A band-filling lower bound for the Kondo lattice model on the hexagonal close-packed lattice at n = 1

Spin-½ electrons move on an infinite three-dimensional lattice with sites A and B in each cell. Each site i also has a localized spin ½, labelled i′. Each cell's bonds, with the far end's cell offset in brackets, are of two types:
  α: A–B, B–A(1,0,0), B–A(0,1,0), B–A(0,0,1), B–A(1,0,1), B–A(0,1,1)
  β: A–A(1,0,0), B–B(1,0,0), A–A(0,1,0), B–B(0,1,0), A–A(1,−1,0), B–B(1,−1,0)
Each site has twelve bonds.

  H = −Σ_bonds t T_ij + Σ_sites J_K S_i·S_i′,

with T_ij = Σ_σ (c†_iσ c_jσ + h.c.), n_i = n_i↑ + n_i↓ and S_i the spin at i. Here t = 1 and J_K = 6. There is n = 1 electron per site, and e is the ground-state energy per site. How well does Pauli's principle for composite fermions bound e?

Bounds are rounded outwards (lower ones down, upper ones up). Gaps and percentages come from the printed numbers.

All sites are equivalent, so a ground state averaged over lattice symmetries and spin rotations has ⟨n_iσ⟩ = 1/2. Let F_i = (S_i′·σ)c_i, with σ the Pauli matrices, and y = S_i·S_i′. Summed over spin, c†F = 2y and F†F = (3/4)n_i − 2y. The mean anticommutators are 1 for c and 3/4 − 2⟨y⟩ for F, with no cross term, and ⟨y⟩ ≥ −3/4 makes the latter at most 9/4. For any μ and λ, H − (μ − 3λ/4)N is a quadratic form in (c, F), and each level ε of the hopping matrix gives it the block [[ε − μ, 1.5 + λ/2], [1.5 + λ/2, λ]]. Since 0 ≤ A†A ≤ {A, A†} for any sum A of these operators, the matching block of occupations lies between 0 and diag(1, 9/4). Its least energy f is the sum of the negative eigenvalues of that diagonal matrix times the form's block. They solve E² − τE + D = 0, with τ the product's trace and D its determinant. With both spins,
  e ≥ μ − 0.75λ + 2 avg f(ε),
where avg is the mean over the levels.

At wave vector k the levels solve ε² + (4 cos k₁ + 4 cos k₂ + 4 cos(k₁ − k₂))ε − 6 cos k₃ + 2 cos 2k₁ + 4 cos(k₁ + k₂) − 2 cos(k₁ + k₃) − 2 cos(k₁ − k₃) + 2 cos 2k₂ − 2 cos(k₂ + k₃) − 2 cos(k₂ − k₃) + 4 cos(2k₁ − k₂) − 2 cos(k₁ − k₂ + k₃) − 2 cos(k₁ − k₂ − k₃) + 4 cos(k₁ − 2k₂) + 2 cos(2k₁ − 2k₂) = 0. Let w sum the products of t over the walks of j steps from A to each site. By j:
    1: 1 on B(−1,0,−1), A(−1,0,0), B(−1,0,0), A(−1,1,0), B(0,−1,−1), A(0,−1,0), B(0,−1,0), B(0,0,−1), B, A(0,1,0), A(1,−1,0), A(1,0,0). Σw² = 12.
    2: 12 on A; 4 on 18 sites; 3 on A(0,0,−1), A(0,0,1); 2 on 18 sites; 1 on 18 sites. Σw² = 540.
    3: 48 on A; 45 on 12 sites; 24 on 6 sites; 18 on 20 sites; 15 on 12 sites; 12 on 6 sites; 9 on 12 sites; 6 on 18 sites; 5 on 6 sites; 3 on 36 sites; 2 on 6 sites; 1 on 18 sites. Σw² = 42240.
    4: 540 on A; 360 on 12 sites; 288 on 6 sites; 240 on A(0,0,−1), A(0,0,1); 204 on 18 sites; 158 on 12 sites; 148 on 6 sites; 96 on 12 sites; 80 on 12 sites; 72 on 6 sites; 64 on 6 sites; 58 on 12 sites; 52 on 24 sites; 48 on 6 sites; 32 on 12 sites; 24 on 12 sites; 18 on 24 sites; 16 on 12 sites; 15 on A(0,0,−2), A(0,0,2); 12 on 24 sites; 8 on 18 sites; 6 on 18 sites; 4 on 36 sites; 2 on 12 sites; 1 on 18 sites. Σw² = 4038300.
The moment M_j = avg ε^j is (−1)^j w at the start, and M_2j = Σw². These and longer walks give M_1 = 0, M_2 = 12, M_3 = −48, M_4 = 540, M_5 = −4320, M_6 = 42240, M_7 = −403200 and M_8 = 4038300.

A site's |t| add up to 12, so x = ε/12 lies in [−1, 1], and any polynomial p(x) ≤ f there gives a bound. It suffices that p ≤ 0, p ≤ τ and p² − τp + D ≥ 0, which exact root isolation confirms. The mean of x^j is M_j/12^j.
  μ = −1.1, λ = 0.5: τ = ε + 2.225, D = 1.125ε − 5.653125, p = −5.878x² + 6.024x − 1.544, and −1.475 + 2(−1.544 − 5.878 × 1/12) gives e ≥ −5.5427.
  μ = −1, λ = 0.7: τ = ε + 2.575, D = 1.575ε − 6.125625, p = −0.38x⁴ − 3.047x³ − 6.035x² + 6.704x − 1.514, and −1.525 + 2(−1.514 − 6.035 × 1/12 − 3.047 × (−1/36) − 0.38 × 5/192) gives e ≥ −5.4094.
  μ = −1, λ = 0.7: τ = ε + 2.575, D = 1.575ε − 6.125625, p = −4.89x⁶ − 6.146x⁵ − 0.656x⁴ − 1.609x³ − 5.889x² + 6.643x − 1.513, and −1.525 + 2(−1.513 − 5.889 × 1/12 − 1.609 × (−1/36) − 0.656 × 5/192 − 6.146 × (−5/288) − 4.89 × 55/3888) gives e ≥ −5.4023.
For the last, with each entry rounded from its exact value:
ε | τ | D | roots | f | p
−12 | −9.425 | −25.026 | −11.585, 2.160 | −11.585 | −11.836
−9 | −6.425 | −20.301 | −8.746, 2.321 | −8.746 | −8.748
−6 | −3.425 | −15.576 | −6.015, 2.590 | −6.015 | −6.031
−3 | −0.425 | −10.851 | −3.513, 3.088 | −3.513 | −3.514
0 | 2.575 | −6.126 | −1.502, 4.077 | −1.502 | −1.513
3 | 5.575 | −1.401 | −0.241, 5.816 | −0.241 | −0.255
6 | 8.575 | 3.324 | 0.407, 8.168 | 0 | −0.174
9 | 11.575 | 8.049 | 0.743, 10.832 | 0 | −3.058
12 | 14.575 | 12.774 | 0.937, 13.638 | 0 | −14.060

Upper bounds come from trial states. Uncorrelated sites, filled at random so as to minimize just the on-site terms, have energy −4.5. A Fermi sea among frozen local spins (hardly any net spin) gives e ≤ −2.9839. Separate rods holding 1/3 of the bonds, in matrix-product states of bond dimension 50, give e ≤ −4.7218. A gap is the distance from a lower bound to −4.7218, relative to the energy −4.5 + 4.7218 = 0.2218 gained over the uncorrelated sites.

Higher degrees use longer walks:
highest degree allowed | μ | λ | lower bound | gap | seconds
2 | −1.1 | 0.5 | −5.5427 | 370% | 0.2
4 | −1 | 0.7 | −5.4094 | 310% | 0.2
6 | −1 | 0.7 | −5.4023 | 307% | 0.2
8 | −1.05 | 0.69 | −5.3845 | 299% | 0.3
12 | −1.07 | 0.71 | −5.3790 | 296% | 0.4
16 | −1.06 | 0.7 | −5.3764 | 295% | 0.7
24 | −1.07 | 0.71 | −5.3745 | 294% | 2

Bounding the two parts of H separately gives −2.6535 for the free band (at degree 24) and −4.5 for the on-site term, or −7.1535 together, a gap of 1096%. The table's last row closes 73% of that. With λ = 0, which leaves out the identity for F†F, degree 24 gives −5.5014 in place of −5.3745.

Anderson's bound instead spreads one cell of H − μN over equivalent terms of an operator h on the sites A000 B000 A010 A100, numbered from 1, and takes its lowest level over all particle numbers. Sites are named by position, so B100 is site B of cell (1,0,0). The best weights, at μ = 0, round to
  h = −6(T_12 + T_23 + T_24)/3 − 6(T_13 + T_14 + T_34)/3 + 9(S_1·S_1′ + S_3·S_3′ + S_4·S_4′)/3 + 3 S_2·S_2′.
With 0, 1, 2, … electrons the lowest levels are about 0.00, −7.36, −12.56, −12.95, −13.409, −11.75, −8.50, −4.25, 0.00. The proved minimum gives e ≥ −13.4094/2 = −6.7047.
Below, J_K varies, and new upper bounds are from mean-field states or uncorrelated sites.
J_K | separate parts | degree 24 | cluster | upper bound
1.5 | −3.7785 | −2.9606 | −4.5884 | −2.6372
3 | −4.9035 | −3.6273 | −5.2325 | −2.7105
6 | −7.1535 | −5.3745 | −6.7047 | −4.7218
12 | −11.6535 | −9.4733 | −10.3012 | −9.0000
24 | −20.6535 | −18.2356 | −18.6672 | −18.0000
The cluster never beats the degree-24 bound here.

Result: −5.3745 ≤ e ≤ −4.7218, a gap of 294%. The lower bound comes from band filling at degree 24, by a separate certificate that is not shown.